Ising model on the Shastry–Sutherland lattice, with J₁, J₂, J₃, J₄, J₆ and h

The infinite Shastry–Sutherland lattice has sites (1,−2), (−2,−1), (2,1), (−1,2), repeated with periods (6,0) and (0,6), with metric R² = x² + y². Each site has a spin σ = ±1, and H = Σ J σᵢσⱼ − Σ h σᵢ, counting each pair once, with couplings labelled by symmetry class.

class | R² | example | pairs per site
1 | 8 | (4,−1) to (2,1) | 1/2
2 | 10 | (2,1) to (−1,2) | 2
3 | 20 | (−2,−1) to (2,1) | 1
4 | 32 | (1,−2) to (5,2) | 1/2
6 | 36 | (−4,1) to (2,1) | 2

Bound the ground-state energy per site, E₀, for (J₁, J₂, J₃, J₄, J₆, h) = (−10, −2, 1, 3, 2, 7), (−4, 3, 1, 2, 1, 18), (−4, −2, 1, 1, 1, 1), (4, −2, 1, −1, 1, 1) and (8, 6, 9, 2, 6, 28).

With spatial averages M = ⟨σ⟩ and C = ⟨σᵢσⱼ⟩, the energy per site is E = (1/2)J₁C₁ + 2J₂C₂ + J₃C₃ + (1/2)J₄C₄ + 2J₆C₆ − hM. An inequality that holds in every state of a small cluster can be averaged over all the cluster's symmetry images. That makes it a linear constraint on these moments in any configuration, periodic or not. Below, a, b, c, … are the values on a cluster's sites, in order, and brackets give the classes of their pairs. Each step adds a constraint that the last optimum violates, and minimizes E again. The steps were picked from a wider search, with the final certificate known.

For (−10, −2, 1, 3, 2, 7), E = −7M − 5C₁ − 4C₂ + C₃ + (3/2)C₄ + 4C₆. Term by term, E ≥ −45/2 at the moments (M, C₁, C₂, C₃, C₄, C₆) = (1, 1, 1, −1, −1, −1).
On the pair a (−4,1), b (2,1) [in class 6], L₁ = ⟨(1−a)(1−b)⟩ = 1 − 2M + C₆ ≥ 0. It was −2 at the last optimum; now linear programming gives E ≥ −31/2 at (0, 1, 1, −1, −1, −1).
On the right triangle a (1,−2), b (2,1), c (−1,2) [ab, bc in class 2; ac in 3], ⟨(a−b+c)²⟩ = 3 − 4C₂ + 2C₃ ≥ 1, as the sum is odd, so L₂ = 1 − 2C₂ + C₃ ≥ 0. It was −2; now E ≥ −27/2 at (0, 1, 1, 1, −1, −1).
On (1,−2), (−1,2), (1,4) [bc in 1; ab in 3; ac in 6], (a−b+c)² ≥ 1 gives L₃ = 1 − C₁ − C₃ + C₆ ≥ 0. It was −2; now E ≥ −25/2 at (1, 1, 1, 1, −1, 1).
On (1,−2), (5,2) [in class 4], L₄ = ⟨(1−a)(1−b)⟩ = 1 − 2M + C₄ ≥ 0. It was −2; now E ≥ −23/2 at (0, 1, 0, −1, −1, −1).
On (1,−2), (−1,2), (5,2) [ab in 3; ac in 4; bc in 6], (a+b+c)² ≥ 1 gives L₅ = 1 + C₃ + C₄ + C₆ ≥ 0. It was −2; now E ≥ −65/6 at (1/3, 1, 1/3, −1/3, −1/3, −1/3).
On a (1,−2), b (2,1), c (−1,2), d (5,2) [ab, bc, bd in 2; ac in 3; ad in 4; cd in 6], ⟨(a−b+c+d−1)²⟩ = 5 − 4M − 6C₂ + 2C₃ + 2C₄ + 2C₆ ≥ 1, so L₆ = 2 − 2M − 3C₂ + C₃ + C₄ + C₆ ≥ 0. It was −2/3; now E ≥ −179/18 at (1/3, 1, 1/9, −1/3, −1/3, −1/3).
The certificate is E + 179/18 = (19/9)L₁ + (4/9)L₃ + (1/18)L₄ + (1/9)L₅ + (4/3)L₆ + (41/9)(1 − C₁), in which no term is negative. From above, a search of periodic cells suggests σ = −1 only at (−2,−7), (−4,−5), (−1,−4), (1,−2), (4,−1), (2,1), (−7,2), (−5,4), (10,5), (8,7), (5,8), (7,10), with periods (18,0), (0,18) (36-site cell). Per cell 0 of 18, 32 of 72, 24 of 36, 12 of 18 and 48 of 72 pairs are antiparallel, which matches the optimum, so E₀ = −179/18.
Relative to the ordering energy (a uniformly random configuration’s energy minus this one’s), 179/18, the gap went 126%, 56%, 36%, 26%, 16%, 8.9%, 0, and dropping one constraint reopens it to 42% (L₁), 8.9% (L₃), 0.56% (L₄), 2.2% (L₅) or 8.9% (L₆). For general couplings the multipliers are (4J₂ + 3J₃ − 3J₄ + 6J₆ + 3h)/9 on L₁, (3J₄ + 12J₆ − 4J₂ − 12J₃ − 3h)/18 on L₃, (4J₂ − 6J₃ + 6J₄ − 12J₆ + 3h)/18 on L₄, (8J₂ + 6J₃ + 3J₄ + 12J₆ − 3h)/18 on L₅, −2J₂/3 on L₆ and (4J₂ + 12J₃ + 3h − 9J₁ − 3J₄ − 12J₆)/18 on (1 − C₁). Varying h alone, the proof holds for 20/3 ≤ h ≤ 23/3. Above 23/3 the structure is beaten by σ = +1 everywhere, with moments (1, 1, 1, 1, 1, 1).

For (−4, 3, 1, 2, 1, 18), E = −18M − 2C₁ + 6C₂ + C₃ + C₄ + 2C₆. With L₁ to L₆, E ≥ −24 at (1, 1, −1, −1, 1, 1).
On (2,1), (−1,2) [in class 2], L₇ = ⟨(1−a)(1−b)⟩ = 1 − 2M + C₂ ≥ 0. It was −2; now E ≥ −12 at (1/2, 1, 0, −1, 0, 0).
On (−2,−1), (2,1) [in class 3], L₈ = ⟨(1−a)(1−b)⟩ = 1 − 2M + C₃ ≥ 0. It was −1; now E ≥ −34/3 at (1/3, 1, −1/3, −1/3, −1/3, −1/3).
On the square a (1,−2), b (−2,−1), c (2,1), d (−1,2) [ab, ac, bd, cd in 2; ad, bc in 3], ⟨(a+b+c+d−1)²⟩ = 5 − 8M + 8C₂ + 4C₃ ≥ 1, so L₉ = 1 − 2M + 2C₂ + C₃ ≥ 0. It was −2/3; now E ≥ −11 at (1/2, 1, 0, 0, 0, 0).
On (1,−2), (8,1), (1,4) [ac in 6; ab, bc in a further class 7, with R² = 58], (a−b+c)² ≥ 1 gives 1 + C₆ − 2C₇ ≥ 0. On a (1,−2), b (−2,−1), c (2,1), d (−1,2), e (5,2) [ab, ac, bd, cd, ce in 2; ad, bc in 3; ae in 4; de in 6; be in 7], ⟨(a+b+c+d+e−2)²⟩ = 9 − 20M + 10C₂ + 4C₃ + 2C₄ + 2C₆ + 2C₇ ≥ 1, so 4 − 10M + 5C₂ + 2C₃ + C₄ + C₆ + C₇ ≥ 0. Adding these two with weights 1 and 2 cancels C₇ and leaves L₁₀ = 9 − 20M + 10C₂ + 4C₃ + 2C₄ + 3C₆ ≥ 0. It was −1; now E ≥ −98/9 at (5/9, 1, 1/9, 1/9, 1/9, 1/9).
The certificate is E + 98/9 = (5/3)L₁ + (7/9)L₄ + (44/9)L₇ + (5/9)L₈ + (1/9)L₁₀ + 2(1 − C₁). Take σ = −1 only at (−7,−4), (−5,−2), (4,−1), (2,1), (10,5), (8,7), (−1,8), (1,10), with periods (18,0), (0,18) (36-site cell). Per cell 0 of 18, 32 of 72, 16 of 36, 8 of 18 and 32 of 72 pairs are antiparallel, which matches the optimum, so E₀ = −98/9.
Relative to the ordering energy, 98/9, the gap went 120%, 10%, 4.1%, 1.0%, 0, and dropping one constraint reopens it to 5.2% (L₄), 36% (L₇), 3.1% (L₈) or 1.0% (L₁₀). Dropping just L₁ costs nothing. For general couplings the multipliers are (8J₆ + h − 4J₂ − 2J₃ − J₄)/6 on L₁, (7J₄ + 2h − 8J₂ − 4J₃ − 8J₆)/18 on L₄, (5h − 2J₂ − 10J₃ − 5J₄ − 20J₆)/9 on L₇, (5J₃ + 2h − 8J₂ − 2J₄ − 8J₆)/9 on L₈, (4J₂ + 2J₃ + J₄ + 4J₆ − h)/18 on L₁₀ and −J₁/2 on (1 − C₁). Varying h alone, the proof holds for 31/2 ≤ h ≤ 20. Above 20 the structure is beaten by σ = +1 everywhere, with moments (1, 1, 1, 1, 1, 1).

For (−4, −2, 1, 1, 1, 1), E = −M − 2C₁ − 4C₂ + C₃ + (1/2)C₄ + 2C₆. With L₁ to L₁₀, E ≥ −47/10 at (1/5, 1, 1/5, −3/5, 1/5, −3/5).
On (1,−2), (8,1), (1,4) [ac in 6; ab, bc in 7], (a+b+c)² ≥ 1 gives 1 + C₆ + 2C₇ ≥ 0. On a (1,−2), b (−2,−1), c (2,1), d (−1,2), e (5,2) [ab, ac, bd, cd, ce in 2; ad, bc in 3; ae in 4; de in 6; be in 7], ⟨(a−b−c+d+e)²⟩ = 5 − 10C₂ + 4C₃ + 2C₄ + 2C₆ − 2C₇ ≥ 1, so 2 − 5C₂ + 2C₃ + C₄ + C₆ − C₇ ≥ 0. Adding these two with weights 1 and 2 cancels C₇ and leaves L₁₁ = 5 − 10C₂ + 4C₃ + 2C₄ + 3C₆ ≥ 0. It was −4/5; now E ≥ −9/2 at (1/3, 1, 1/3, −1/3, 1/3, −1/3).
The certificate is E + 9/2 = (1/2)L₁ + (3/4)L₂ + (3/4)L₃ + (1/4)L₁₁ + (5/4)(1 − C₁). Take σ = −1 only where x + y ≡ 1 mod 4 (8-site cell). Per cell 0 of 4, 8 of 16, 8 of 8, 0 of 4 and 16 of 16 pairs are antiparallel, and the moments are (0, 1, 0, −1, 1, −1), so E₀ = −9/2.
Relative to the ordering energy, 9/2, the gap went 4.4%, 0, and dropping one constraint reopens it to 6.1% (L₂), 27% (L₃) or 4.4% (L₁₁). Dropping just L₁ costs nothing. The simpler choice of σ = +1 everywhere has moments (1, 1, 1, 1, 1, 1), so the certificate's nonzero term is L₁₁ = 4, and it lies (1/4)·4 = 1 above the lower bound.

For (4, −2, 1, −1, 1, 1), E = −M + 2C₁ − 4C₂ + C₃ − (1/2)C₄ + 2C₆. With L₁ to L₁₁, E ≥ −67/10 at (0, −1, 4/5, 1, 1, −1).
On (2,1), (−1,2), (1,4) [bc in 1; ab, ac in 2], (b+c−a)² ≥ 1 gives L₁₂ = 1 + C₁ − 2C₂ ≥ 0. It was −8/5; now E ≥ −11/2 at (0, −1, 0, −1, 1, −1).
On the sites of L₃, (a+b+c)² ≥ 1 gives L₁₃ = 1 + C₁ + C₃ + C₆ ≥ 0. It was −2; now E ≥ −79/18 at (0, −1/9, 4/9, 1/9, 1, −1).
On (1,−2), (2,1), (1,4) [ab, bc in 2; ac in 6], (a−b+c)² ≥ 1 gives L₁₄ = 1 − 2C₂ + C₆ ≥ 0. It was −8/9; now E ≥ −23/6 at (1/3, −1/3, 1/3, −1/3, 1, −1/3).
On a (1,−2), b (2,1), c (−1,2), d (1,4) [cd in 1; ab, bc, bd in 2; ac in 3; ad in 6], ⟨(a−b+c+d−1)²⟩ = 5 − 4M + 2C₁ − 6C₂ + 2C₃ + 2C₆ ≥ 1, so L₁₅ = 2 − 2M + C₁ − 3C₂ + C₃ + C₆ ≥ 0. It was −2/3; now E ≥ −37/10 at (1/5, −3/5, 1/5, 1/5, 1, −3/5).
On the sites of L₅, (b+c−a)² ≥ 1 gives L₁₆ = 1 − C₃ − C₄ + C₆ ≥ 0. It was −4/5; now E ≥ −7/2 at (0, −1/3, 1/3, −1/3, 1, −1/3).
On (4,−1), (−1,2), (1,4) [bc in 1; ab, ac in a further class 5, with R² = 34], (a+b+c)² ≥ 1 gives 1 + C₁ + 2C₅ ≥ 0. On a (1,−2), b (−2,−1), c (2,1), d (−1,2), e (1,4) [de in 1; ab, ac, bd, cd, ce in 2; ad, bc in 3; be in 5; ae in 6], ⟨(a−b−c+d+e)²⟩ = 5 + 2C₁ − 10C₂ + 4C₃ + 2C₆ − 2C₅ ≥ 1, so 2 + C₁ − 5C₂ + 2C₃ + C₆ − C₅ ≥ 0. Adding these two with weights 1 and 2 cancels C₅ and leaves L₁₇ = 5 + 3C₁ − 10C₂ + 4C₃ + 2C₆ ≥ 0. It was −4/3; now E ≥ −27/8 at (1/8, −1/2, 1/4, 0, 1/2, −1/2).
On a (5,−4), b (1,−2), c (7,−2), d (4,−1), e (2,1), f (−1,2), g (5,2), k (1,4), add these lines, whose means follow the arrows:
  d + e − (a + b + c + f + g + k) → −4M
  ac + de + fk → 3C₁
  −(ad + bd + be + cd + dg + ef + eg + ek) → −8C₂
  −bg → −C₄
  ag + bc + bk + fg → 4C₆
Over 2⁸ states the least sum is −6, so L₁₈ = 6 − 4M + 3C₁ − 8C₂ − C₄ + 4C₆ ≥ 0. It was −1/2; now E ≥ −33/10 at (1/5, −3/5, 1/5, −1/5, 1, −1/5).
The certificate is E + 33/10 = (7/20)L₁₂ + (11/20)L₁₃ + (1/5)L₁₅ + (7/20)L₁₆ + (3/20)L₁₇ + (3/20)L₁₈. Take σ = −1 only where 4x + 3y ≡ 1, 5, 8, 10, 14, 16, 19, 23 mod 30 (20-site cell). Per cell 8 of 10, 16 of 40, 12 of 20, 0 of 10 and 24 of 40 pairs are antiparallel, which matches the optimum, so E₀ = −33/10.
Relative to the ordering energy, 33/10, the gap went 103%, 67%, 33%, 16%, 12%, 6.1%, 2.3%, 0, and dropping one constraint reopens it to 3.0% (L₁₂), 20% (L₁₃), 2.3% (L₁₆), 6.1% (L₁₇) or 2.3% (L₁₈). Dropping just L₁₅ costs nothing. As C₄ = 1 − L₁₂ − 2L₁₅ − 2L₁₆ + L₁₈, and C₄ ≤ 1 always, any configuration within ε of E₀ has 1 − 10ε ≤ C₄ ≤ 1.

For (8, 6, 9, 2, 6, 28), E = −28M + 4C₁ + 12C₂ + 9C₃ + C₄ + 12C₆. With L₁ to L₁₈, E ≥ −56/3 at (0, −1/3, −2/3, 1/3, −1/3, −1).
On a (1,−2), b (−2,−1), c (2,1), d (−1,2), e (5,2), f (1,4), g (−2,5), add:
  −(a + b + c + f) − 2(d + e) → −8M
  df → C₁
  ac + bd + cd + ce + cf − fg → 4C₂
  ad + ef → 2C₃
  ae − cg → 0, in class 4
  2de + af + bg → 4C₆
  be − ag → 0, in class 7
Over 2⁷ states the least sum is −5, so L₁₉ = 5 − 8M + C₁ + 4C₂ + 2C₃ + 4C₆ ≥ 0. It was −4/3; now E ≥ −124/7 at (2/7, −1/7, 0, −3/7, −1/7, −3/7).
On a cluster of 9 sites, optimized weights (not listed), checked on all 2⁹ states, give L₂₀ = 52 − 96M + 15C₁ + 46C₂ + 37C₃ + 7C₄ + 35C₆ ≥ 0. It was −66/7; now E ≥ −49/3 at (1/6, 1/3, 0, −2/3, 1, −2/3).
The certificate is E + 49/3 = (13/6)L₁ + (1/2)L₉ + (2/3)L₁₃ + (5/6)L₁₉ + (1/6)L₂₀ + (1/6)(1 − C₄). Take σ = −1 only where x − y ≡ 1, 3, 11, 15, 19, 27, 29 mod 36 (24-site cell). Per cell 4 of 12, 24 of 48, 20 of 24, 0 of 12 and 40 of 48 pairs are antiparallel, which matches the optimum, so E₀ = −49/3.
Relative to the ordering energy, 49/3, the gap went 14%, 8.5%, 0, and dropping one constraint reopens it to 1.9% (L₁), 0.78% (L₁₃), 1.0% (L₁₉) or 8.5% (L₂₀). Dropping just L₉ costs nothing. As C₃ = −2/3 + (35/6)L₁ + (11/2)L₉ + (10/3)L₁₃ − (5/6)L₁₉ − (1/6)L₂₀ − (7/6)(1 − C₄), any configuration within ε of E₀ has −2/3 − 7ε ≤ C₃ ≤ −2/3 + 11ε.

The searches whose results were kept took 2 s.